Magnetization steps of spins 1 on a trivalent cage of 3 quadrilaterals and 6 pentagons

All 14 sites have spin s = 1. H = Σ J Sᵢ·Sⱼ over 21 bonds:
J = 1 on the path 1–2–…–14, 1–7, 1–13, 2–6, 3–14, 4–10, 5–9, 8–12, 11–14
Bound the lowest energy E(S) of each total spin. With M the total Sᶻ, which M are provably the ground state's in H − hM?

Bounds on E(S) are rounded outwards (lower ones down, upper ones up), and the largest ε is rounded up. Gaps, steps and percentages come from the printed numbers.

The polarized state has E(14) = 21×1 = 21. A magnon Σ uᵢS⁻ᵢ lowers this by ε if εuᵢ = Σⱼ J sⱼ(uᵢ − uⱼ). Here Σⱼ J sⱼ is 3 on every site, which leads to ε(ε − 1)²(ε − 3)²(ε − 4)(ε² − 6ε + 6)(ε² − 8ε + 14)³ = 0. The largest ε is the top root of ε² − 8ε + 14, just under 5.4143 (3-fold). With each spin split into 2s spins 1/2, magnons are bosons whose hard cores and SᶻSᶻ repulsion (J > 0) only raise the energy, so E(14 − k) ≥ 21 − 5.4143k, and ε is the saturation field.

For S = 4, split H − 3M into solvable pieces, whose minima add up to a lower bound. S(A) sums the spins on the sites A, and a ⊗ b → c gives the sizes of two spins and of their sum. M′ is a piece's own M:
  S₁·S₁₃ − M′ is least at 1 ⊗ 1 → 0: −2 − 1×0 = −2; likewise S₅·S₆ and S₁₀·S₁₁
  S₂·S₃ − M′ is least at 1 ⊗ 1 → 0: −2 − 1×0 = −2; likewise S₃·S₄, S₃·S₁₄, S₇·S₈, S₈·S₉ and S₈·S₁₂
  S(1,6)·S(2,7) − 2M′ is least at 2 ⊗ 2 → 1: −5 − 2×1 = −7; likewise S(4,9)·S(5,10) and S(11,13)·S(12,14)
The pieces' fields total 2 + 1 = 3 on 1, 2, 4, 5, 6, 7, 9…14; 3×1 = 3 on 3, 8. The sum is −3×2 − 6×2 − 3×7 = −39, so at M = S, E(S) ≥ −39 + 3S.

A moment bound minimizes ⟨H⟩ requiring only ⟨O†O⟩ ≥ 0 for spin polynomials O of a given degree (at degree 3, scalars and vectors on connected sites), and that S² acts as S(S+1) in the moments used. From degree 2 it also uses two facts about a sector's lowest state: ⟨[H, Sᵢ·Sⱼ×Sₖ]⟩ = 0, and ⟨[O, [H, O]]⟩ ≥ 0 for O = Σ c Sᵢ·Sⱼ. At S = 4 the sizes are 14 (<0.1 s), 426 (0.7 s) and 1571 (3 s) moments. Certified bounds on E(S), with the pieces retuned for each S:
S | multiplets | magnons ≥ | pieces ≥ | degree 1 ≥ | degree 2 ≥ | degree 3 ≥ | trial ≤
13 | 13 | 15.585 | 15.000 | 1.393 | 15.098 | 15.488 | 15.586
12 | 91 | 10.171 | 9.000 | −3.635 | 9.601 | 10.075 | 10.272
11 | 441 | 4.757 | 3.000 | −8.275 | 4.508 | 4.956 | 5.228
10 | 1638 | −0.658 | −3.000 | −12.529 | −0.183 | 0.308 | 0.763
9 | 4914 | −6.072 | −8.000 | −16.397 | −4.470 | −3.953 | −3.238
8 | 12,285 | −11.486 | −13.000 | −19.877 | −8.350 | −7.827 | −7.107
7 | 26,091 | −16.901 | −18.000 | −22.971 | −11.818 | −11.309 | −10.551
6 | 47,619 | −22.315 | −21.000 | −25.678 | −14.868 | −14.388 | −13.450
5 | 75,075 | −27.729 | −24.000 | −27.999 | −17.488 | −17.045 | −16.075
4 | 102,102 | −33.143 | −27.000 | −29.932 | −19.659 | −19.253 | −18.435
3 | 118,482 | −38.558 | −28.000 | −31.479 | −21.363 | −20.991 | −20.199
2 | 113,841 | −43.972 | −28.000 | −32.639 | −22.587 | −22.242 | −21.841
1 | 83,097 | −49.386 | −28.000 | −33.413 | −23.357 | −22.990 | −22.444
0 | 30,537 | −54.801 | −28.000 | −33.716 | −23.661 | −23.242 | −22.646

Relative to the spectrum's width, about 21 + 22.646 = 43.646, the worst gaps to the trial energies are 74% for magnons (at S = 0), 20% for pieces (at S = 4), 33% for degree 1 (at S = 13), 3.2% for degree 2 (at S = 6) and 2.2% for degree 3 (at S = 5).

M = S is lowest wherever its trial energy − hS is below the lower bound − hS′ of every other spin S′. That proves these steps below saturation:
  M = 11 between h = 5.228 − 0.308 = 4.92 and 10.171 − 5.228 = 4.943
This, at 11/14 of the full M, spans 0.42% of the saturation field. The table leaves M = 0, 1, 2, 3, 4, 5, 6, 7, 8, 9, 10, 12 and 13 undecided.